Quantum bond vibrations in a C₁₆H₁₄⁻ skeleton with two six-membered rings

In a Su–Schrieffer–Heeger model without Coulomb terms, 17 π electrons in all, each of spin ½, move on 16 carbon atoms, bonded along 1–2–3–4–5–6–7–8–9–10–11–12–13–14–15–16–7, 9–14. The one-electron matrix h has −t on each of the 17 bonds, and each t is the coordinate of its own untruncated oscillator, with the potential (t − 1)²/κ and the quantum ω. In units of an unstrained bond's hopping, κ = 0.8 and ω = 0.05. Enclose the ground energy E, counted from the free oscillators' zero-point energy.

Bounds are rounded outwards (lower ones down, upper ones up), and both terms of a bond's energy are rounded so as to lower it. The tables' gaps come from the printed numbers.

At t = 1, det(x + h) = (x − 1)(x + 1)(x¹⁴ − 16x¹² + 99x¹⁰ − 302x⁸ + 476x⁶ − 366x⁴ + 112x² − 9). The occupied Hückel levels are −2.347, −1.917, −1.690, −1.360, −1.242, −1.000, −0.670, −0.349, 0.349, the last singly, which before rounding give −20.800. A Lewis structure that doubles 1–2, 3–4, 5–6, 7–16, 8–9, 10–11, 12–13, at t = 1.8, gives E ≤ −7·2.8 = −19.6.

At any geometry the electrons' energy is at least −tr|X| + μ, with X = h − μ, and tr|X| ≤ tr(A + XA⁻¹X)/2 for every matrix A > 0. That is quadratic in the t's, so H lies above a set of softened harmonic oscillators. For μ = 0 and a diagonal A, each atom adds −A/2. A bond gains −ct², with c the mean of 1/A on its two atoms, and its ground energy is −c/(1 − κc) + (ω/2)(√(1 − κc) − 1).
A = 2.3, as in McClelland's bound, gives E ≥ −16·1.15 − 17(0.6667 + 0.0049) = −29.8172. Better, take A = 1.7 on the one atom with one bond, 2.2 on the twelve atoms with two bonds and 2.6 on the three atoms with three bonds:
one bond of type 1–2: c = 195/374, 1 − κc = 109/187, energy −0.8945 − 0.006
eight bonds of type 2–2: c = 5/11, 1 − κc = 7/11, energy −0.7143 − 0.0051
seven bonds of type 2–3: c = 60/143, 1 − κc = 95/143, energy −0.6316 − 0.0047
one bond of type 3–3: c = 5/13, 1 − κc = 9/13, energy −0.5556 − 0.0042
So E ≥ −(1·1.7 + 12·2.2 + 3·2.6)/2 − 1·0.9005 − 8·0.7194 − 7·0.6363 − 1·0.5598 = −29.6196.

From above, relaxing the bonds to t = 1 + κp, with p the bond order, moves the levels to −3.43, −2.84, −2.54, −2.06, −1.88, −1.48, −1.11, −0.58, 0.58, at an elastic cost of 5.236. From the unrounded levels, that determinant gives E ≤ −26.011, and mixing in states with one phonon and one electron–hole pair gives E ≤ −26.044 (40 ms). The tables give upper minus lower bound relative to the upper bound's gain over Hückel, here 5.244. The choice A = |X|, with μ at the Fermi level, makes the inequality exact at one geometry, but here μ lies on the half-filled level, so |X| is singular. The first two rows are worked above, and the last bound is a separate certificate with a full matrix A.
A | E ≥ | gap
a number | −29.8172 | 72%
by number of bonds | −29.6196 | 68%
optimized (0.2 s) | −26.334 | 5.5%

The optimized A leaves frequencies of 0.08 to 0.81 times ω. Against the determinant it loses 0.323, 46% of that in the potential's minimum and 54% in zero-point energy, while the phonon admixture gains 0.033. Uncertified:
bonds | relaxed t | mean t in the lower bound
1–2 | 1.67 | 1.67
2–3, 7–16 | 1.39 | 1.39
3–4 | 1.54 | 1.54
4–5 | 1.47 | 1.45
5–6 | 1.53 | 1.54
6–7 | 1.41 | 1.39
7–8 | 1.48 | 1.49
8–9 | 1.47 | 1.46
9–10 | 1.41 | 1.42
9–14 | 1.42 | 1.42
10–11 | 1.60 | 1.59
11–12 | 1.46 | 1.46
12–13 | 1.57 | 1.57
13–14 | 1.46 | 1.45
14–15 | 1.39 | 1.40
15–16 | 1.63 | 1.62

one change | range of relaxed t | E ≥, optimized A | E ≤ | gap
ω = 0.03 | as above | −26.264 | −26.031 | 4.5%
ω = 0.3 | as above | −27.079 | −26.182 | 17%
ω = 0.5 | as above | −27.588 | −26.272 | 24%
ω = 1 | as above | −28.731 | −26.449 | 40%
κ = 0.1 | 1.05 to 1.08 | −21.518 | −21.454 | 9.8%
κ = 0.2 | 1.10 to 1.16 | −22.209 | −22.109 | 7.6%
κ = 0.3 | 1.15 to 1.24 | −22.897 | −22.764 | 6.8%
κ = 1.2 | 1.55 to 2.04 | −29.117 | −28.678 | 5.6%
κ = 1.5 | 1.65 to 2.32 | −31.231 | −30.660 | 5.8%